A parabolic quantum dot with Rashba coupling in a magnetic field

An electron in the continuum plane has H = ½π² + 18r² + (σ_xπ_y − σ_yπ_x) + ½σ_z, with π = p + 1.75(−y, x) for a field B = 3.5, Pauli matrices σ and ħ = m = e = 1. Enclose E, the lowest level with J = L_z + σ_z/2 = −1/2.

Bounds, including intermediate ones, are rounded outwards (lower ones down, upper ones up). Relative gaps and percentages come from the printed numbers.

The Fock–Darwin frequencies are Ω = √(36 + 3.0625) = 6.25 and Ω ± B/2 = 8 and 4.5. With n₊ and n₋ circular quanta, L_z = n₊ − n₋ and the energy is 6.25 + 8n₊ + 4.5n₋ + ½σ_z. The coupling raises n₊ while turning ↑ to ↓, with the squared element (1·8)²(n₊ + 1)/6.25 = 10.24(n₊ + 1), and raises n₋ while turning ↓ to ↑, with 3.24(n₋ + 1). The sector is a chain with energies aᵢ and bonds bᵢ from i to i + 1:
i | n₊, n₋, spin | aᵢ | bᵢ²
0 | 0, 0, ↓ | 5.75 | 3.24
1 | 0, 1, ↑ | 11.25 | 10.24
2 | 1, 1, ↓ | 18.25 | 6.48
3 | 1, 2, ↑ | 23.75 | 20.48
4 | 2, 2, ↓ | 30.75 | 9.72
5 | 2, 3, ↑ | 36.25 | 30.72
6 | 3, 3, ↓ | 43.25 | 12.96
7 | 3, 4, ↑ | 48.75 | 40.96

Read as a gauge field, the coupling costs 1, and the diamagnetic inequality gives H ≥ 6 − 1 − 0.5 = 4.5. Completing a square on each mode instead leaves 6.25 + 0.5 − 1.28 for ↑ and 6.25 − 0.5 − 0.72 for ↓, so H ≥ 5.03.

Cutting the chain gives upper bounds. For lower bounds, Cauchy–Schwarz trades each bond b of the tail for shifts −w and −b²/w of its two sites. If the tail then stays above ε, there are at most as many levels below ε as negative pivots dᵢ = aᵢ − ε − bᵢ²/dᵢ₊₁.

Keep 3 sites, with w alternating between 0.37 and 0.82 from b₂ on. Site 3 becomes 23.75 − 0.82 − 6.48/0.37 ≥ 5.4164, and site 4 becomes 30.75 − 0.37 − 20.48/0.82 ≥ 5.4043. Every two sites these rise by 3.7 and 0.012. At ε = 5.1394:
  d₂ = 13.1106 − 0.37 ≈ 12.7406
  d₁ = 6.1106 − 10.24/12.7406 ≈ 5.30687
  d₀ = 0.6106 − 3.24/5.30687 ≈ 0.000071
With no negative pivots, E ≥ 5.1394. The plain cut at ε = 5.1418 has
  d₂ = 13.1082
  d₁ = 6.1082 − 10.24/13.1082 ≈ 5.32701
  d₀ = 0.6082 − 3.24/5.32701 ≈ −0.000021
With one negative pivot, E ≤ 5.1418.

Keep 6 sites, with w alternating between 0.82 and 0.31 from b₅ on. Site 6 becomes 43.25 − 0.31 − 30.72/0.82 ≥ 5.476585365, and site 7 becomes 48.75 − 0.82 − 12.96/0.31 ≥ 6.123548387. Every two sites these rise by 0.012 and 2.0. At ε = 5.139501532:
  d₅ = 31.110498468 − 0.82 ≈ 30.2905
  d₄ = 25.610498468 − 9.72/30.2905 ≈ 25.289606
  d₃ = 18.610498468 − 20.48/25.289606 ≈ 17.8006796
  d₂ = 13.110498468 − 6.48/17.8006796 ≈ 12.746467423
  d₁ = 6.110498468 − 10.24/12.746467423 ≈ 5.3071386303
  d₀ = 0.610498468 − 3.24/5.3071386303 ≈ 0.00000000061
With no negative pivots, E ≥ 5.139501532. The plain cut at ε = 5.139501569 has
  d₅ = 31.110498431
  d₄ = 25.610498431 − 9.72/31.1105 ≈ 25.298064
  d₃ = 18.610498431 − 20.48/25.298064 ≈ 17.8009503
  d₂ = 13.110498431 − 6.48/17.8009503 ≈ 12.746472922
  d₁ = 6.110498431 − 10.24/12.746472922 ≈ 5.3071389399
  d₀ = 0.610498431 − 3.24/5.3071389399 ≈ −0.00000000077
With one negative pivot, E ≤ 5.139501569.

In exact arithmetic, with gaps relative to the oscillator energy 6.25:
sites | first w | lower | upper | relative gap | seconds
1 | 0.62 | 5.12 | 5.76 | 0.10 | 0.03
2 | 0.82 | 5.137 | 5.214 | 0.012 | 0.04
3 | 0.37 | 5.1394 | 5.1418 | 3.8e-4 | 0.04
4 | 0.82 | 5.13950 | 5.13961 | 1.8e-5 | 0.04
5 | 0.33 | 5.1395014 | 5.1395029 | 2.4e-7 | 0.04
6 | 0.82 | 5.139501532 | 5.139501569 | 5.9e-9 | 0.04

The eigenstate's weights on sites 0 to 5 are about 0.8909, 0.1024, 0.0065, 1.3e-4, 4.2e-6 and 4.5e-8 (uncertified). They give ⟨σ_z⟩ ≈ −0.795. Second-order perturbation theory from site 0 gives 5.75 − 3.24/5.5 ≈ 5.1609, which is above the best upper bound by 0.34% of 6.25.

The lowest level at six values of J:
J | without the coupling | lower | upper
3/2 | 14.75 | 12.48102 | 12.48103
1/2 | 6.75 | 5.47363 | 5.47364
−1/2 | 5.75 | 5.13950 | 5.13951
−3/2 | 10.25 | 9.13829 | 9.13830
−5/2 | 14.75 | 13.20245 | 13.20246
−7/2 | 19.25 | 17.31140 | 17.31141
Of these, J = −1/2 is the lowest. Any other J has n₊ ≥ 2 or n₋ ≥ 4, so its quanta carry at least 16. Completing squares with a share 0.3 of that energy absorbs the coupling, and leaves at least 6.25 + 0.7·16 + min(0.5 − 1.28/0.3, −0.5 − 0.72/0.3) ≥ 13.683, so J = −1/2 is the ground state.